Half molecule, half atom: a lower bound for (π⁺, π⁺, μ⁻)

With rounded mass ratios and Coulomb forces alone, (π⁺, π⁺, μ⁻) has masses 4/3, 4/3 and 1 and charges 1, 1 and −1. In the 3D continuum (ħ = 1),
H = 3p₁²/8 + 3p₂²/8 + p₃²/2 + 1/r₁₂ − 1/r₁₃ − 1/r₂₃.
E is the bottom of the spectrum at zero total momentum, with no exchange symmetry imposed.

Final and intermediate bounds are rounded outwards (lower ones down, upper ones up), with their coefficients and those of P rounded in the safe direction. Gaps come from the printed bounds.

1. The split. H is the sum of a molecule with 1 and 2 fixed and an atom with 3 fixed, so E is at least the sum of their lowest energies:
H′ = p₃²/2 + 0.58(1.05/r₁₂ − 1/r₁₃ − 1/r₂₃),
H″ = 3p₁²/8 + 3p₂²/8 + 0.391/r₁₂ − 0.42/r₁₃ − 0.42/r₂₃.
By scaling, H′ is at least 0.58² times the least value of ε + 1.05/R, where ε is the lowest level of h = −∇²/2 − 1/r₁ − 1/r₂ with centres R apart.

2. The molecule at a few distances. Put ξ = (r₁ + r₂)/R, η = (r₂ − r₁)/R, x = η² and ψ = (ξ + c)^σ·e^(−pξ)P(x), with σ = 2R/(2p) − 1. Then hψ/ψ + 2p²/R² = (GP/P − f)/(2r₁r₂), where y = 1/(ξ + c),
f = σ[2pc + σ + 1 − 2(p(c² − 1) + cσ)y + (σ − 1)(c² − 1)y²] and GP = (1 − x)(p²P − 2P′ − 4xP″) + 4xP′.
By Barta's inequality, P > 0 and GP ≥ P·max f prove that h is at least −2p²/R². P comes from the power series, and a polynomial is nonnegative on [0, 1] if its coefficients' running sums are.
R = 1.3, p = 1.07: σ = 2.6/2.14 − 1 ≈ 0.21495, and c = 0.9 gives f ≤ 0.676 + 0.005y + 0.033y² ≤ 0.688 for 0 < y ≤ 1/1.9. P = 1 + 0.22x has GP − 0.688P = 0.0169 + 0.275618x − 0.251878x² ≥ 0. So R²ε ≥ −2.2898.
R = 2.3, p = 1.66: σ = 4.6/3.32 − 1 ≈ 0.38554, and c = 0.9 gives f ≤ 1.687 − 0.024y + 0.046y² ≤ 1.688 for 0 < y ≤ 1/1.9. P = 1 + 0.53x + 0.08x² has GP − 1.688P = 0.0076 + 0.030228x + 0.22494x² − 0.220448x³ ≥ 0. So R²ε ≥ −5.5112.
R = 4.1, p = 2.58: σ = 8.2/5.16 − 1 ≈ 0.58915, and c = 0.896 gives f ≤ 3.661 − 0.022y + 0.048y² ≤ 3.663 for 0 < y ≤ 1/1.896. P = 1 + 1.49x + 0.56x² + 0.09x³ has GP − 3.663P = 0.0134 + 0.023766x + 0.258268x² + 0.321822x³ − 0.599076x⁴ ≥ 0. So R²ε ≥ −13.3128.
R = 9.6, p = 5.31: σ = 19.2/10.62 − 1 ≈ 0.80791, and c = 0.927 gives f ≤ 9.415 − 0.003y + 0.022y² ≤ 9.420 for 0 < y ≤ 1/1.927. P = 1 + 9.38x + 17x² + 13.1x³ + 5.69x⁴ + 1.63x⁵ has GP − 9.420P = 0.0161 + 0.203718x + 1.714282x² − 1.80679x³ + 0.447099x⁴ + 49.469234x⁵ − 45.959643x⁶ ≥ 0. So R²ε ≥ −56.3922.

3. Between them. R²ε is concave, since in units of R the operator R²h is linear in R. So it lies above its chords, and for U = ε + 1.05/R:
R ≤ 0.75: the united atom gives R²ε ≥ −2R², and U ≥ −0.6.
0.75 to 1.3: R²ε ≥ 0.463 − 2.118R, so U ≥ 0.463/R² − 1.068/R ≥ −0.616, with the minimum at R ≈ 0.867.
1.3 to 2.3: R²ε ≥ 1.898 − 3.222R, so U ≥ 1.898/R² − 2.172/R ≥ −0.622, with the minimum at R ≈ 1.75.
2.3 to 4.1: R²ε ≥ 4.459 − 4.335R, so U ≥ 4.459/R² − 3.285/R ≥ −0.606, with the minimum at R ≈ 2.71.
4.1 to 9.6: R²ε ≥ 18.802 − 7.833R, so U ≥ 18.802/R² − 6.783/R ≥ −0.612, with the minimum at R ≈ 5.54.
R ≥ 9.6: ε rises with R (Lieb and Simon), so U ≥ −56.3922/9.6² ≥ −0.612.
So H′ ≥ −0.58²·0.622 ≥ −0.2093.

4. The atom. Without 0.391/r₁₂ the ground state is exp(−0.56r₁₃ − 0.56r₂₃), at −0.1176 − 0.1176 = −0.2352, and the next level is 0.0882 higher. The bare ground state has ⟨r₁₂⟩ = 35/(16·0.56) = 125/32, so by Cauchy–Schwarz 0.391/r₁₂ is at least 0.391/(125/32) times its projector. That lifts this one state and leaves the next level where it is.
H″ ≥ −0.2352 + min(0.391/(125/32), 0.0882) = −0.147. Together, E ≥ −0.2093 − 0.147 = −0.3563.

5. Bazley's bound on the whole of H. With p₃² dropped, the bare state exp(−4r₁₃/3 − 4r₂₃/3) has ⟨r₁₂⟩ = 105/64, and the same projection gives E ≥ −4/3 + min(1/(105/64), 1/2) = −5/6 ≥ −0.8334.

6. A trial state. Any state's mean energy bounds E from above. Put r₁₂ = x + y, r₁₃ = x + z, r₂₃ = y + z, with volume r₁₂r₁₃r₂₃ dx dy dz. For the weight exp(−αx − βy − γz), let Π = αβγ. In units of 1/Π³, the overlap (the integral of 1) is 2(α + β + γ)(αβ + αγ + βγ) − 4Π, and the integral of 1/r₁₂ is 2α²β² + (α + β + γ)Π. By parts, ψ = e^(−F) has ⟨p²⟩ = ⟨∇²F⟩/2. Between two exponentials with exponents a, b and a′, b′ at a particle, its p² gives (a + b)(a′ + b′) − (ab′ + a′b)(1 − cos θ), with θ the angle there, and the integral of 1 − cos θ₁ is 4α²(β + γ). Take ψ = φ + χ, with φ = exp(−4r₁₃ − r₂₃) and χ = exp(−r₁₃ − 4r₂₃).
φ² has (α, β, γ) = (8, 2, 10), Π = 160 and overlap 2·20·116 − 4·160 = 4000. 1/r₁₂ gives 2·16² + 3200 = 3712, 1/r₁₃ gives 2·80² + 3200 = 16000 and 1/r₂₃ gives 2·20² + 3200 = 4000.
Then p₁² gives 4·16000 = 64000, p₂² gives 4000 and p₃² gives 4·16000 + 4000 = 68000. The kinetic energy is (3/8)·64000 + (3/8)·4000 + (1/2)·68000 = 59500 and the net attraction is −3712 + 16000 + 4000 = 16288.
φχ has (α, β, γ) = (5, 5, 10), Π = 250 and overlap 2·20·125 − 4·250 = 4000. 1/r₁₂ gives 2·25² + 5000 = 6250, 1/r₁₃ gives 2·50² + 5000 = 10000 and 1/r₂₃ gives 2·50² + 5000 = 10000. The three 1 − cos θ give 1500, 1500 and 4000.
Then p₁² gives 4·4000 = 16000, p₂² gives 4·4000 = 16000 and p₃² gives 25·4000 − 17·4000 = 32000. The kinetic energy is (3/8)·16000 + (3/8)·16000 + (1/2)·32000 = 28000 and the net attraction is −6250 + 10000 + 10000 = 13750.
χ² mirrors φ², so φχ counts with the relative weight (16/25)³ = 0.262144. The sums are about 5048.58 for the norm, 66840.0 for the kinetic energy and 19892.5 for the attraction.
Multiplying the exponents by λ gives ⟨H⟩ ≤ 13.240λ² − 3.9402λ. At λ ≈ 0.1488, E ≤ −3.9402²/(4·13.240) ≤ −0.2931.

Result: −0.3563 ≤ E ≤ −0.2931. Relative to the trial state's total binding, 0.2931, the gaps are 21.6% (molecule plus atom) and 184% (Bazley). A large basis gives −0.3004 (uncertified), 0.0559 above the lower bound and 0.0073 below the upper.